Flux 0 or π in the infinite-U Hubbard model on the diamond chain

Spin-½ electrons move on an infinite one-dimensional lattice with sites A, B and C in each cell, and the operators c are projected so that no site is doubly occupied. Each cell's bonds, with the far end's cell offset in brackets, are A–B, A–C, B–A(1), C–A(1). Coordination numbers are 4 for A, and 2 for B and C.

  H = −Σ_bonds t T_ij,

with T_ij = Σ_σ (c†_iσ c_jσ + h.c.) and n_i = n_i↑ + n_i↓. Here t = 1. In a second model t has the opposite sign on B–A(1), in every cell. Which has the lower ground-state energy per site e, at n = 1/6, 1/3, 1/2, 2/3 and 5/6 electrons per site?

Bounds are rounded outwards (lower ones down, upper ones up). Gaps come from the printed numbers.

Only the product of signs around a ring matters. The mean diagonal element of the k-th power of the matrix −t_ij sums closed walks of k steps. For k = 2 to 6 it is 8/3, 0, 16, 0 and 320/3 in the first model, and 8/3, 0, 32/3, 0 and 128/3 in the second, so rings of four sites tell them apart.

Lower bounds come from Anderson's argument. In a symmetry-averaged state equivalent terms have equal means, so one cell of H − μ Σ n_i has the same mean as any cluster operator h with the same total coefficient for each type of term. That mean is at least the lowest level of h over all particle numbers. The equivalent sites are B ~ C. In the second model the symmetries may change signs of c, so within a type a hopping on a reversed bond counts with a minus sign. The coefficients are optimized on the sites A0 B0 C0 A1 B1, and then on A0 B0 C0 A1 B1 C1 A2 B2 C2, there with T_ij and S_i·S_j allowed on further pairs (S_i the spin at i), in 7 s a point. Sites are named by position, so B1 is site B of cell 1. Upper bounds are from matrix-product states of bond dimension up to 56. The gap between the two is given relative to the energy that the upper bound gains over uncorrelated sites, filled at random. These have energy 0.

For the first model at n = 1/2, with sites numbered from 1 as listed, the coefficients on five sites, at μ = 0.13, round to
  h = −0.67(T_12 + T_13)/2 − 2.27(T_24 + T_34)/2 − 1.06 T_45 − 0.12 n_1 − 0.01 n_4 − 0.24(n_2 + n_3)/2 − 0.02 n_5.
With 0, 1, 2, … electrons the lowest levels are about 0.00, −2.02, −2.681, −2.679, −2.30, −0.39. The proved minimum gives e ≥ [−2.6811 + 0.13 × 1.5]/3 = −0.8287. A separate certificate, not shown, has less rounded coefficients, and its own minimum over all particle numbers gives −0.8284.

For the second, the coefficients on five sites, at μ = −0.24, round to
  h = −0.28 T_12 − 0.28 T_13 + 1.16 T_24 − 1.16 T_34 − 1.12 T_45 + 0.24 n_1 + 0.22 n_2 + 0.23 n_3 + 0.03 n_5.
The levels are about 0.00, −1.91, −2.072, −2.073, −1.38, 0.72. The proved minimum gives e ≥ [−2.0732 − 0.24 × 1.5]/3 ≥ −0.8111. A separate certificate with less rounded coefficients gives −0.8109.

The table's other lower bounds, including all those on 9 sites, come from separate certificates that are not shown. Unless stated otherwise, what follows uses the better lower bound in each row.
n | model | lower bound, 5 sites | lower bound, 9 sites | upper bound | gap
1/6 | first | −0.4715 | −0.4428 | −0.4295 | 3.1%
1/6 | second | −0.3334 | −0.3334 | −0.3333 | 0.030%
1/3 | first | −0.7582 | −0.6999 | −0.6756 | 3.6%
1/3 | second | −0.6667 | −0.6668 | −0.6666 | 0.015%
1/2 | first | −0.8284 | −0.7406 | −0.7214 | 2.7%
1/2 | second | −0.8109 | −0.7157 | −0.7050 | 1.5%
2/3 | first | −0.7359 | −0.6822 | −0.6735 | 1.3%
2/3 | second | −0.7477 | −0.6888 | −0.6824 | 0.94%
5/6 | first | −0.4715 | −0.4373 | −0.4244 | 3.0%
5/6 | second | −0.4554 | −0.4283 | −0.4158 | 3.0%

The second energy minus the first lies, at
  n = 1/6: between −0.3334 + 0.4295 = 0.0961 and −0.3333 + 0.4428 = 0.1095, so the first model is lower.
  n = 1/3: between −0.6667 + 0.6756 = 0.0089 and −0.6666 + 0.6999 = 0.0333, so the first model is lower.
  n = 1/2: between −0.7157 + 0.7214 = 0.0057 and −0.7050 + 0.7406 = 0.0356, so the first model is lower.
  n = 2/3: between −0.6888 + 0.6735 = −0.0153 and −0.6824 + 0.6822 = −0.0002, so the second model is lower.
  n = 5/6: between −0.4283 + 0.4244 = −0.0039 and −0.4158 + 0.4373 = 0.0215, so these bounds do not decide. The trial energies differ by 0.0086.
The 5-site bounds already decide n = 1/6 and 1/3. By continuity the two energies cross between n = 1/2 and 2/3.